The one-dimensional soft-Coulomb model of H–He–H

Four electrons on a continuous line repel by w(r) = 1/√(r² + 1), in atomic units. Fixed nuclei of charges 1, 2 and 1 at x = −2.5, 0.5 and 2.5 attract each with v(x) = −1/√((x + 2.5)² + 1) − 2/√((x − 0.5)² + 1) − 1/√((x − 2.5)² + 1). E is the lowest triplet. Nuclear repulsion is not included.

Bounds, including those on v, orbital energies and Onsager's cost, are rounded outwards (lower ones down, upper ones up). Gaps and the percentage recovered come from the printed numbers.

Cutting the line at ±15 with Neumann conditions can only lower E, and v ≥ −0.275 outside. With one, two, three or four electrons out there, their repulsion dropped and the rest bounded as below, the energy is at least −4.838 − 0.275 = −5.113, −3.941 − 2 × 0.275 = −4.491, −2.317 − 3 × 0.275 = −3.142 or −4 × 0.275 = −1.100. So a lower bound for |x| < 15 holds on the whole line, up to −5.113.

At the nuclei, v(−2.5) = −1 − 2/√10 − 1/√26 = −1.829, v(0.5) = −1/√10 − 2 − 1/√5 = −2.763 and v(2.5) = −1/√26 − 2/√5 − 1 = −2.091. Inside the cuts, orbitals 1 to 5 have energies of at least −2.317, −1.738, −1.434, −1.050, −0.768. Dropping w gives E ≥ −2 × 2.317 − 1.738 − 1.434 = −7.806.

Onsager: w is positive definite, so the four electrons with countercharges 0.9, 1.4 and 0.9 at −2.5, 0.5 and 2.5 have energy ≥ 0, self-terms included. In place of their repulsion, v becomes −0.1/√((x + 2.5)² + 1) − 0.6/√((x − 0.5)² + 1) − 0.1/√((x − 2.5)² + 1), at a cost of ½(4 + 0.9² + 1.4² + 0.9²)w(0) + 1.26w(2) + 1.26w(3) + 0.81w(5) ≤ 4.911. The new levels inside the cuts give E ≥ −2 × 0.454 − 0.207 − 0.113 − 4.911 = −6.139, recovering 64% of w's effect (about 2.60).

A preliminary trial state gives E ≤ −5.19. Bazley's inequality w ≥ P[P(w + c)⁻¹P]⁻¹P − c holds for any projection P and shift c > 0. If P keeps the orbital products with energy under the cutoff −5.19 + 6c, all others stay at or above −5.19, and a finite matrix gives the bound. Projected singly, the pairs in the orbitals (1,1,2,3), even or odd under exchange, would trade means for harmonic means:
pair | number | ⟨w⟩ | 1/⟨1/(w + 0.05)⟩ − 0.05
(1,1) even | 1 | 0.733 | 0.663
(1,2) odd | 1.5 | 0.541 − 0.097 ≈ 0.444 | 0.395
(1,2) even | 0.5 | 0.541 + 0.097 ≈ 0.638 | 0.546
(1,3) odd | 1.5 | 0.432 − 0.040 ≈ 0.392 | 0.348
(1,3) even | 0.5 | 0.432 + 0.040 ≈ 0.472 | 0.368
(2,3) odd | 1 | 0.464 − 0.147 ≈ 0.317 | 0.260
First order is about −7.806 + 0.733 + 1.5 × 0.444 + 0.5 × 0.638 + 1.5 × 0.392 + 0.5 × 0.472 + 0.317 ≈ −4.947. The cutoff −4.89 keeps 286 triplets and gives −5.217. The best trial state's main configurations in the first eight orbitals have these uncertified weights.
orbitals | energy | in that matrix's lowest state | in the best trial state
(1,1,2,3) | −2 × 2.317 − 1.738 − 1.434 = −7.806 | 0.6623 | 0.6554
(1,1,3,4) | −2 × 2.317 − 1.434 − 1.050 = −7.118 | 0.1498 | 0.1506
(1,1,2,5) | −2 × 2.317 − 1.738 − 0.768 = −7.140 | 0.1239 | 0.1254
(1,1,4,5) | −2 × 2.317 − 1.050 − 0.768 = −6.452 | 0.0177 | 0.0185
(1,1,2,4) | −2 × 2.317 − 1.738 − 1.050 = −7.422 | 0.0106 | 0.0104
(1,1,3,5) | −2 × 2.317 − 1.434 − 0.768 = −6.836 | 0.0093 | 0.0098
(1,2,3,4) | −2.317 − 1.738 − 1.434 − 1.050 = −6.539 | 0.0067 | 0.0072
all others | – | 0.0197 | 0.0227

Rayleigh–Ritz with walls at ±15 gives upper bounds, and gaps are relative to w's effect, 2.60.
c | cutoff | Neumann states | lower | upper | gap | time
0.05 | −4.89 | 286 | −5.217 | −5.201 | 0.62% | 0.14 s
0.2 | −3.99 | 890 | −5.2088 | −5.2029 | 0.23% | 0.50 s
So −5.2088 ≤ E ≤ −5.2029. The trial state has ⟨Σw⟩ ≈ 2.33 and largest natural occupations 1.984, 0.999, 0.997, 0.013, with 1.1015, 1.6649 and 1.2336 electrons nearest to x = −2.5, 0.5 and 2.5.

Moving the three nuclei gives:
spacings | nuclear repulsion | that plus E
2, 1 | 2w(1) + 2w(2) + w(3) = 2.6249 | [−3.198, −3.161]
2.5, 1.5 | 2w(1.5) + 2w(2.5) + w(4) = 2.0947 | [−3.3859, −3.3773]
3, 2 | 2w(2) + 2w(3) + w(5) = 1.722999 | [−3.4859, −3.4799]
3.5, 2.5 | 2w(2.5) + 2w(3.5) + w(6) = 1.4566 | [−3.535, −3.524]
4.5, 3.5 | 2w(3.5) + 2w(4.5) + w(8) = 1.1073 | [−3.5654, −3.5553]
The total falls at each step outwards.